The order of the low levels of H₈⁶⁺ (cube, R = 1.25 bohr)

Two electrons move in the continuum around fixed nuclei: H(1), H(2), H(3) and H(4) go round the base of a cube of edge R, and H(5), H(6), H(7) and H(8) lie above them in that order, where R = 1.25. In atomic units Ĥ = h₁ + h₂ + 1/r₁₂, with h = −∇²/2 − 1/r_H(1) − 1/r_H(2) − 1/r_H(3) − 1/r_H(4) − 1/r_H(5) − 1/r_H(6) − 1/r_H(7) − 1/r_H(8). Energies omit the nuclear repulsion, 12·1/1.25 + 12·1/1.7678 + 4·1/2.1651 ≈ 18.236. The point group is Oh, with H(1) at (0.63, −0.63, 0.63) and the others placed by symmetry. Levels are numbered 1¹A₁g, 2¹A₁g, … in each sector. How much of their order can be proved?

Bounds are rounded outwards (lower ones down, upper ones up). Gaps come from the printed numbers.

The states of h below −2.09 are counted by the eigenvalues above 1 of its Birman–Schwinger kernel. Expanding that in 1120 Sturmians, with a bound on the rest, shows that eigenvalue number 15 is at most 0.965, so there are only 14: 2×a₁g + 2×t₁u + t₂g + eg + a₂u. Gaussian orbitals |i⟩ approximate those, and a₁g + t₂g + eg + a₂u more allow for correlation. Bounds on their residuals prove h ≥ Σ eᵢ|i⟩⟨i| − 2.09(1 − P), where P projects on all 21. These are the main ones used below, with their radius about the centre of charge and their e:

orbital | √⟨r²⟩ | e
1a₁g | 1.04 | −5.879
1t₁u | 1.33 | −4.516
1t₂g | 1.65 | −3.264
2a₁g | 1.96 | −3.111
1eg | 1.8 | −2.887

Without repulsion a configuration has its bare energy, the sum of its e. A state with an electron outside P is only known to lie above −5.879 − 2.09 = −7.969, a ceiling on every bound from these orbitals. Bazley's projection restores part of the repulsion: by Cauchy–Schwarz, 1/r₁₂ is at least the operator that is (Q r₁₂ Q)⁻¹ on a set Q of configurations and 0 elsewhere, so that replacement lowers every level. Here Q holds all 441 products, and the true Ĥ in the same space gives upper bounds (13 s). Each gap is relative to the level's distance below the one-electron ion at −5.878.

level | leading configuration (uncertified) | its bare energy | lower | upper | gap
1¹A₁g | (1a₁g)² 98% | −5.879 − 5.879 = −11.758 | −10.928 | −10.886 | 0.84%
1³T₁u | 1a₁g 1t₁u over 99% | −5.879 − 4.516 = −10.395 | −9.798 | −9.779 | 0.49%
1¹T₁u | 1a₁g 1t₁u 97% | −5.879 − 4.516 = −10.395 | −9.573 | −9.496 | 2.1%
1¹T₂g | 1a₁g 1t₂g 65% | −5.879 − 3.264 = −9.143 | −8.622 | −8.604 | 0.66%
1³T₂g | 1a₁g 1t₂g 99% | −5.879 − 3.264 = −9.143 | −8.570 | −8.534 | 1.4%
1³A₁g | 1a₁g 2a₁g 99% | −5.879 − 3.111 = −8.990 | −8.477 | −8.456 | 0.81%
1¹Eg | (1t₁u)² 77% | −4.516 − 4.516 = −9.032 | −8.457 | −8.437 | 0.78%
1³T₁g | (1t₁u)² 99% | −4.516 − 4.516 = −9.032 | −8.434 | −8.407 | 1.1%
2¹A₁g | 1a₁g 2a₁g 92% | −5.879 − 3.111 = −8.990 | −8.406 | −8.331 | 3.1%
2¹T₂g | (1t₁u)² 63% | −4.516 − 4.516 = −9.032 | −8.259 | −8.159 | 4.4%
3¹A₁g | (1t₁u)² 93% | −4.516 − 4.516 = −9.032 | −8.254 | −8.186 | 2.9%
1³Eg | 1a₁g 1eg 99% | −5.879 − 2.887 = −8.766 | −8.241 | −8.203 | 1.6%
2¹Eg | 1a₁g 1eg 76% | −5.879 − 2.887 = −8.766 | −8.159 | −8.066 | 4.3%

The same calculation puts every other level at −7.969 or above, so exactly 3·1 + 2·2 + 4·3 + 1·6 + 3·9 = 52 states lie lower, counting each level's spin and spatial degeneracy. The proved order is 1¹A₁g < 1³T₁u < 1¹T₁u < 1¹T₂g < 1³T₂g < {1³A₁g, 1¹Eg} < 1³T₁g < 2¹A₁g < {2¹T₂g, 3¹A₁g, 1³Eg, 2¹Eg}, with chains of overlapping enclosures in braces. Within braces, 3¹A₁g and 1³Eg lie below 2¹Eg. Repulsion puts 2¹A₁g below 3¹A₁g, although 1a₁g 2a₁g starts 0.042 above (1t₁u)².

Separate Temple–Lehmann bounds with correlated Gaussians narrow 1¹A₁g to [−10.8924140, −10.8923542], 1³T₁u to [−9.7813776, −9.7812903] and 1¹T₁u to [−9.510718, −9.510522].

Where one configuration makes up at least half of both a triplet and a singlet of the same symmetry, the best of these enclosures test Hund's rule. The means are those of the pure configuration in each spin:

configuration | levels | ⟨r₁₂⟩ | ⟨1/r₁₂⟩ | singlet − triplet | lower level
1a₁g 1t₁u | 1³T₁u, 1¹T₁u | 1.80, 1.34 | 0.629, 0.959 | [0.2705723, 0.2708556] | triplet
1a₁g 1t₂g | 1³T₂g, 1¹T₂g | 1.84, 1.79 | 0.621, 0.725 | [−0.088, −0.034] | singlet
1a₁g 2a₁g | 1³A₁g, 2¹A₁g | 2.09, 2.01 | 0.552, 0.712 | [0.050, 0.146] | triplet
1a₁g 1eg | 1³Eg, 2¹Eg | 2.00, 1.97 | 0.576, 0.643 | [0.044, 0.175] | triplet